The dipole moment μ_z of triplet dichlorocarbene from energy bounds alone

Dichlorocarbene, CCl₂, lies in the yz plane, with z pointing from C along the bisector of its two equal bonds. It has C–Cl = 1.69 Å and ∠ClCCl = 128°. Ĥ is the Coulomb Hamiltonian of 18 electrons (22 more are frozen) in 11 orbitals: 6a₁² 5b₂² 7a₁² 6b₂² 2b₁² 8a₁² 2a₂² 7b₂² 9a₁¹ 3b₁¹ of Hartree–Fock (ROHF) in cc-pVDZ, and the lowest of the 2 virtual combinations closest to the STO-3G space. Its rounded integrals define a finite-basis problem, not the continuum one. Energies are in mEh, with totals counted from E(ROHF) = −956.764 Eh. The spin-averaged Fock levels are 6a₁ −1207 (75% on Cl), 5b₂ −1135 (87% on Cl), 7a₁ −777 (70% on Cl), 6b₂ −620 (72% on Cl), 2b₁ −548 (89% on Cl), 8a₁ −547 (91% on Cl), 2a₂ −493 (100% on Cl), 7b₂ −479 (100% on Cl), 9a₁ −207 (84% on C), 3b₁ −122 (89% on C) and 10a₁ 301 (53% on C). Percentages are uncertified weights of orbitals on sets of like atoms and, below, of vectors in excitations i → a of the ROHF determinant (only the largest are listed).

ψ is the lowest of 369 ³B₁ states (in C₂v), and A is the dipole moment μ_z, Σqz over all charges q, about the centre of nuclear charge (in D). Operators are projected on these states. Enclose ⟨A⟩ in ψ from the concavity of the lowest energy of Ĥ + λA, using a sharp floor under the second level and these trial states, found anew at each λ in fixed orbitals: Ritz vectors in the Hartree–Fock determinant's Krylov spaces. Bounds are rounded outwards. Widths are taken from the printed bounds; other table entries, intermediate steps and diagnostics use unrounded values.

As exceptions, the worked example's bounds on ⟨A⟩, its δ, each λ* and ratios quoted in the text come from the printed numbers. The Ritz bound U is rounded up, and Temple's L down.

Shell by shell, ROHF gives −4.626 (frozen electrons) + 2×0.292 (6a₁) − 2×0.009 (5b₂) − 2×0.238 (7a₁) − 2×0.058 (6b₂) − 2×0.198 (2b₁) − 2×0.132 (8a₁) − 2×0.462 (2a₂) − 2×0.300 (7b₂) + 4.085 (9a₁) + 2.603 (3b₁) ≈ −0.15. A's spectrum lies between A₋ = −8.4 and A₊ = 17.1. With ψ as a trial state, the lowest ³B₁ level of Ĥ + λ(A + 0.1) obeys E₀(λ) ≤ E₀(0) + λ(⟨A⟩ + 0.1). So ⟨A⟩ is enclosed by a Ritz bound U ≥ E₀(0) and Temple's L = E − σ²/(β − E) ≤ E₀(±λ), where E and σ are a trial state's mean energy and spread. β is the second level (at λ = 0, 54% 8a₁ → 9a₁) rounded down, and is proved by an untimed Cholesky factorization after lifting the lowest state. λ is in mEh per D.

Krylov 4 (4 functions) has U = −22.76. At λ = 10, L = −23.221 − 17.504²/(285 + 23.221) ≈ −24.22, so ⟨A⟩ ≥ −0.1 + (−24.22 + 22.76)/10 ≈ −0.25. At λ = −10, L = −25.468 − 29.153²/(256 + 25.468) ≈ −28.49, so ⟨A⟩ ≤ −0.1 + (−22.76 + 28.49)/10 ≈ 0.48.
λ | E | σ | β | L | ⟨A⟩
−50 | −83.16 | 72.3 | 110 | −110.25 | ≤ 1.65
−20 | −32.07 | 39.2 | 222 | −38.12 | ≤ 0.67
−10 | −25.47 | 29.2 | 256 | −28.49 | ≤ 0.48
−5 | −23.68 | 24.3 | 270 | −25.70 | ≤ 0.49
−2 | −23.03 | 21.7 | 277 | −24.61 | ≤ 0.83
0 | −22.76 | 20.3 | 281 | −24.13 | –
2 | −22.62 | 19.1 | 283 | −23.82 | ≥ −0.63
5 | −22.64 | 17.9 | 286 | −23.68 | ≥ −0.29
10 | −23.22 | 17.5 | 285 | −24.22 | ≥ −0.25
20 | −26.35 | 21.5 | 273 | −27.89 | ≥ −0.36
50 | −49.37 | 38.7 | 193 | −55.55 | ≥ −0.76

Summed over excited states, the uncertified curvature −E₀″(0) is χ = 2×0.794²/304 (54% 8a₁ → 9a₁) + 2×0.969²/383 (73% 2b₁ → 3b₁) + 2×0.754²/498 (48% 7a₁ → 9a₁) + 2×2.05²/532 (48% 8a₁ → 10a₁) + … ≈ 0.0341. If the uncertainty δ = U − L(0) = 1.37 and χ stayed constant, ±λ would give a width of 2δ/λ + χλ, which is least, 0.61, at λ* = √(2.74/0.0341) ≈ 9.0. Of the actual 0.73, rounding aside, about 48% comes from curvature, 43% from the errors of L and the rest from the error of U. Upper bounds E cannot replace L: doing so at λ = ±1 would claim [−0.014, 0.017], and miss the true 0.027.

For each trial space, trying round λ in a range set by λ*, the excitation gap and A's spread, and with the width in units of 0.174, the distance from ROHF's −0.147 to the uncertified true 0.027:
trial | dimension | ms each | δ | λ* | best λ tried | lower | upper | width
ROHF | 1 | <0.1 | 110 | 80 | 50, −20 | −6 | 8 | 80
Krylov 2 | 2 | 0.3 | 13 | 28 | ±20 | −1.1 | 1.6 | 16
Krylov 4 | 4 | 0.7 | 1.4 | 9.0 | ±10 | −0.25 | 0.48 | 4.2
Krylov 6 | 6 | 1 | 0.18 | 3.2 | 5, −2 | −0.09 | 0.17 | 1.5
Krylov 8 | 8 | 1 | 0.027 | 1.3 | ±1 | −0.016 | 0.075 | 0.52
Krylov 12 | 12 | 2 | 0.00045 | 0.16 | ±0.2 | 0.021 | 0.034 | 0.075

From Krylov 4 to Krylov 12, δ shrinks 3100-fold and the width 56-fold. The ROHF value, −0.1472, is first excluded by Krylov 6, and Krylov 12 proves that correlation in this space raises ⟨A⟩ by 0.168 to 0.182 D. ⟨A⟩ is positive, as Krylov 12 is the first to prove; ROHF has it wrong. Of the uncertified shift, 0.174, changes of occupation (chiefly 7a₁ −0.012, 6b₂ −0.005, 8a₁ −0.005, 3b₁ +0.005 and 10a₁ +0.025) supply 0.043. The other 0.131 is off-diagonal, A_pq times the density matrix, with its largest terms from 8a₁–9a₁ (2×1.27×0.0224 ≈ 0.057), 2b₁–3b₁ (2×1.21×0.0194 ≈ 0.047) and 7a₁–9a₁ (2×1.92×0.00441 ≈ 0.017).

Varying ∠ClCCl, with new orbitals but λ kept near its best value above, Krylov 12 gives:
∠ClCCl | ROHF value | β − U | δ | λ | lower | upper
120° | −0.25 | 302 | 0.00046 | ±0.2 | −0.067 | −0.053
128° | −0.15 | 304 | 0.00045 | ±0.2 | 0.021 | 0.034
140° | −0.003 | 265 | 0.00036 | ±0.2 | 0.1330 | 0.1419
160° | 0.18 | 167 | 0.0092 | ±1 | 0.221 | 0.257

So ⟨A⟩ rises at each step from 120° to 160°, and it has opposite signs at 120° and 128°.